Randomly cut springs in a harmonic square brush: the zero-point energy

Atoms of mass 1 on the infinite square brush (a square lattice of A sites, each with one B site hanging from it) have one displacement x each. An A site (1/2 of all) has 4 square bonds and 1 pendant bond, and a B site has 1 pendant bond. A bond costs ½K(x_i − x_j)², with K = 1 (square) and 2 (pendant). Independently, with probability 1/3, each square bond is removed.
Bound the quantum ground-state energy per atom, e, with ħ = 1.

Bounds and ranges, including those in percent, are rounded outwards (lower ends down, upper ends up). Gaps and other percentages come from the printed bounds.

Let ξ = 1 or 0 be the factor on a square bond's stiffness, so that ξ_k = ⟨ξᵏ⟩ = 2/3 for every k ≥ 1. With D the force-constant matrix in mass-weighted coordinates, e = ½ tr √D per atom. This is 0.906592 to 0.906629 if every ξ = 1, and 0.499999 to 0.500001 if every ξ = 0. It is jointly concave in the ξ's and, as a trace norm, jointly convex in their square roots. By Jensen's inequality, the uniform crystal with ξ = 2/3 gives e ≤ 0.8262, and that with ξ = 4/9 = ⟨√ξ⟩² gives e ≥ 0.7615. Raising one ξ lowers D^(−1/2), and with it the slope of e in any other, so e is also concave in the probability. Two pure domains thus give e ≥ 2/3 × 0.906592 + 1/3 × 0.499999 ≥ 0.7710.

At most μ₀ = 1 mode per atom can have ω > 0. The moments μ_k = tr Dᵏ per atom are sums over closed walks on the springs. Staying on one has the weight K(1/m_i + 1/m_j), and stepping to another at the same atom ±K/m. Using one square bond j times brings a factor ξ_j:
μ₁ = 2 + 2ξ₁ = 10/3
μ₂ = 8 + 8ξ₁ + 4ξ₂ + 6ξ₁² = 56/3
μ₃ = 32 + 48ξ₁ + 24ξ₂ + 36ξ₁² + 8ξ₃ + 36ξ₁ξ₂ + 12ξ₁³ = 1088/9
μ₄ = 128 + 256ξ₁ + 160ξ₂ + 240ξ₁² + 64ξ₃ + 288ξ₁ξ₂ + 96ξ₁³ + 16ξ₄ + 96ξ₁ξ₃ + 54ξ₂² + 156ξ₁²ξ₂ + 16ξ₁⁴ = 67864/81

Now 2e sums ω over the modes, and μ_k sums ω²ᵏ. By Hölder's inequality, e ≤ ½√(μ₀μ₁) ≤ 0.9129 and e ≥ ½√(μ₁³/μ₂) ≥ 0.7042. Polynomials that are nonnegative for ω ≥ 0 and have no odd power beyond ω, summed over the modes, do better:
(ω − 1)²(ω − 2.5)²(ω² + 7ω + 14.75) = ω⁶ − 17ω⁴ + 138.1875ω² − 214.375ω + 92.1875 ≥ 0, so 428.75e ≤ 92.1875μ₀ + 138.1875μ₁ − 17μ₂ + μ₃, or e ≤ 0.8312.
ω(ω − 2)²(ω − 2.5)²(404ω³ + 3636ω² + 11821ω + 14580) = 404ω⁸ − 8682ω⁶ + 72845.25ω⁴ − 360575ω² + 364500ω ≥ 0, so 729000e ≥ 360575μ₁ − 72845.25μ₂ + 8682μ₃ − 404μ₄, or e ≥ 0.7588.

Such polynomials with n double roots need the moments up to μ_2n, and the best roots are Gauss nodes. The moments are exact, from an expansion in the fluctuations of ξ with the listed number of terms.
n | μ_2n/μ_(2n−1) | terms | e ≥ | e ≤ | gap/upper bound | seconds from n − 1 to n
2 | 6.93 | 138 | 0.765 | 0.831 | 7.9% | 0.002
3 | 7.55 | 1054 | 0.7966 | 0.8195 | 2.8% | 0.005
4 | 7.97 | 7457 | 0.8035 | 0.8170 | 1.7% | 0.02
5 | 8.27 | 50663 | 0.8058 | 0.8146 | 1.1% | 0.2
6 | 8.48 | 335884 | 0.8086 | 0.8137 | 0.63% | 1
7 | 8.64 | 2192248 | 0.8095 | 0.8134 | 0.48% | 12
In all, 0.8095 ≤ e ≤ 0.8134.

The random mixture lies 4.9% to 5.5% above two pure domains. At other probabilities, with n = 6:
probability | μ₁ | μ₂ | e ≥ | e ≤ | excess over domains
0.1 | 3.8 | 23.66 | 0.87860 | 0.88115 | 1.4% to 1.8%
0.25 | 3.5 | 20.375 | 0.8352 | 0.8391 | 3.7% to 4.3%
0.5 | 3 | 15.5 | 0.7482 | 0.7572 | 6.3% to 7.7%
0.75 | 2.5 | 11.375 | 0.63611 | 0.63754 | 5.7% to 6.0%
0.9 | 2.2 | 9.26 | 0.556810 | 0.556929 | 2.98% to 3.01%